A one-dimensional cluster A₄B₂ with contact forces

The real line holds four bosons A of mass 5 and two bosons B of mass 3. H = Σpᵢ²/2mᵢ + Σgᵢⱼδ(xᵢ − xⱼ) over 15 pairs (ħ = 1), where g(AA) = −4, g(AB) = −1 and g(BB) = 1. Is A₄B₂ stable, and where is the bottom E of its spectrum?

Decimal bounds, including those on the margin of stability, are rounded outwards (lower ones down, upper ones up). Percentages come from the printed bounds.

A pair of reduced mass μ has the cusp exp(−κ|x|), with κ = −μg: κ(AA) = 4 × 5/2 = 10, κ(AB) = 1 × 15/8 = 15/8 and κ(BB) = −1 × 3/2 = −3/2. So A₂ is bound at −½ × 10 × 4 = −20 and AB is bound at −½ × 15/8 × 1 = −15/16.

Hall–Post: the internal kinetic energy is the sum of the pairs' relative ones with weights (mᵢ + mⱼ)/26, and each weight divides that pair's energy. Dropping the BB repulsion leaves E ≥ −6 × 20/(5/13) − 8 × (15/16)/(4/13) = −2691/8 = −336.3750.

Barta: E is at least the least Hψ/ψ of any positive ψ. The product ψ of the 15 cusps cancels every δ, and decays in each gap at the rate a = Σκ of the pairs spanning it. With vᵢ = −∂ᵢ ln ψ/mᵢ, the nine orderings up to reflection have
ordering | a | v | Hψ/ψ = −Σ½mv² | probability
AAAABB | 135/4, 95/2, 165/4, 15, 6 | −27/4, −11/4, 5/4, 21/4, 3, 2 | −1801/8 | 0.2578
AAABAB | 135/4, 95/2, 165/4, 36, 6 | −27/4, −11/4, 5/4, 7/4, 6, 2 | −3797/16 | 0.1074
AAABBA | 135/4, 95/2, 165/4, 36, 135/4 | −27/4, −11/4, 5/4, 7/4, 3/4, 27/4 | −4097/16 | 0.0191
AABAAB | 135/4, 95/2, 46, 36, 6 | −27/4, −11/4, 1/2, 2, 6, 2 | −3827/16 | 0.0963
AABABA | 135/4, 95/2, 46, 36, 135/4 | −27/4, −11/4, 1/2, 2, 3/4, 27/4 | −4127/16 | 0.0171
AABBAA | 135/4, 95/2, 46, 95/2, 135/4 | −27/4, −11/4, 1/2, −1/2, 11/4, 27/4 | −2131/8 | 0.0065
ABAAAB | 135/4, 36, 46, 36, 6 | −27/4, −3/4, −2, 2, 6, 2 | −923/4 | 0.1271
ABAABA | 135/4, 36, 46, 36, 135/4 | −27/4, −3/4, −2, 2, 3/4, 27/4 | −499/2 | 0.0113
BAAAAB | 6, 36, 46, 36, 6 | −2, −6, −2, 2, 6, 2 | −212 | 0.3574
The least value, in AABBAA, proves E ≥ −2131/8 = −266.3750. The probabilities go as 1/Πa, halved for AABBAA, ABAABA and BAAAAB with no separate mirror image, and averaging with their unrounded values gives E ≤ −225.5077.

The v need not be a gradient. Squaring ∂ᵢ + mᵢvᵢ proves E ≥ −max Σ½mv² whenever the separation speeds of two neighbours, before and after their exchange, add up to at least −2g: 8 for AA, 2 for AB and −2 for BB. The optimum rounds to this, with v reversed and negated in mirror images.
ordering | v | Σ½mv²
AAAABB | −6.78, −2.78, 1.22, 5.22, 3.1, 2.1 | 227.114
AAABAB | −6.69, −2.69, 1.31, 1.53, 5.65, 2.53 | 227.1897
AAABBA | −6.57, −2.57, 1.43, 1.91, 0.91, 6.03 | 227.1533
AABAAB | −6.58, −2.58, 0.01, 1.79, 5.79, 2.62 | 226.99925
AABABA | −6.47, −2.47, 0.35, 1.87, 1.05, 6.22 | 227.20525
AABBAA | −6.32, −2.32, 0.5, −0.5, 2.32, 6.32 | 227.374
ABAAAB | −6.48, −1.49, −2.08, 1.92, 5.92, 2.73 | 227.1335
ABAABA | −6.37, −1.18, −2, 2, 1.18, 6.37 | 227.0617
BAAAAB | −3.01, −6, −2, 2, 6, 3.01 | 227.1803
In AAAABB, for instance, AA has 2 × 4 = 8, AB has −2.12 + 4.12 = 2 with AAABAB and BB has 2 × (−1) = −2. Hence E ≥ −227.374.

For an upper bound, let the rate in a gap depend freely on the two groups that it separates: a = 33.4 for A–A₃B₂, 7.9 for B–A₄B, 47.5 for A₂–A₂B₂, 37.4 for AB–A₃B, 16.7 for B₂–A₄, 41.9 for A₃–AB₂ and 47.2 for A₂B–A₂B.
ordering | probability | v | Σ½mv² | contacts Σga
AAAABB | 0.2698 | −6.68, −2.82, 1.12, 5.04, 44/15, 79/30 | 221.4 | −133.6 − 190 − 167.6 − 16.7 + 7.9 = −500
AAABAB | 0.1205 | −6.68, −2.82, 1.12, 1.5, 5.9, 79/30 | 235.4 | −133.6 − 190 − 41.9 − 37.4 − 7.9 = −410.8
AAABBA | 0.0285 | −6.68, −2.82, 1.12, 1.5, 4/3, 6.68 | 252.2 | −133.6 − 190 − 41.9 + 37.4 − 33.4 = −361.5
AABAAB | 0.1069 | −6.68, −2.82, 0.1, 1.96, 5.9, 79/30 | 238.5 | −133.6 − 47.5 − 47.2 − 149.6 − 7.9 = −385.8
AABABA | 0.0253 | −6.68, −2.82, 0.1, 1.96, 4/3, 6.68 | 255.3 | −133.6 − 47.5 − 47.2 − 37.4 − 33.4 = −299.1
AABBAA | 0.0100 | −6.68, −2.82, 0.1, −0.1, 2.82, 6.68 | 262.9 | −133.6 − 47.5 + 47.2 − 47.5 − 133.6 = −315
ABAAAB | 0.1358 | −6.68, −4/3, −1.96, 1.96, 5.9, 79/30 | 230.9 | −33.4 − 37.4 − 188.8 − 149.6 − 7.9 = −417.1
ABAABA | 0.0161 | −6.68, −4/3, −1.96, 1.96, 4/3, 6.68 | 247.7 | −33.4 − 37.4 − 188.8 − 37.4 − 33.4 = −330.4
BAAAAB | 0.2871 | −79/30, −5.9, −1.96, 1.96, 5.9, 79/30 | 214.1 | −7.9 − 149.6 − 188.8 − 149.6 − 7.9 = −503.8
The unrounded entries give E ≤ −226.6231, and sums of 3, 8 and 24 such functions, which lack in–out correlation between identical particles, give −226.6832, −226.7447 and −226.7769 (0.73 s).

Against E ≤ −226.7769, relative gaps are 48% for Hall–Post, 17% for Barta and 0.16% for the unrounded v, whose bound is −227.1357 (30 ms). Dropping the BB repulsion lowers that to −230.939. Uncertified, the optimum's multipliers (and the trial state) give probability 0.248 (0.276) to BAAAAB, 0.289 (0.274) to AAAABB and 0.138 (0.136) to ABAAAB, the trial state's three likeliest orderings, while ⟨δ⟩ is 16.94 (16.92) for AA, 6.39 (6.35) for AB and 3.33 (3.56) for BB.

The same bound on the fragments gives thresholds of at least −215.3979 for B + A₄B, −200 for B₂ + A₄, at least −94.7049 for A + A₃B₂, at least −89.5698 for AB + A₃B, at least −81.5429 for A₃ + AB₂, at least −47.6248 for A₂B + A₂B and at least −46.1724 for A₂ + A₂B₂. So A₄B₂ is stable, by at least 11.3790, or about 5.0% of |E|.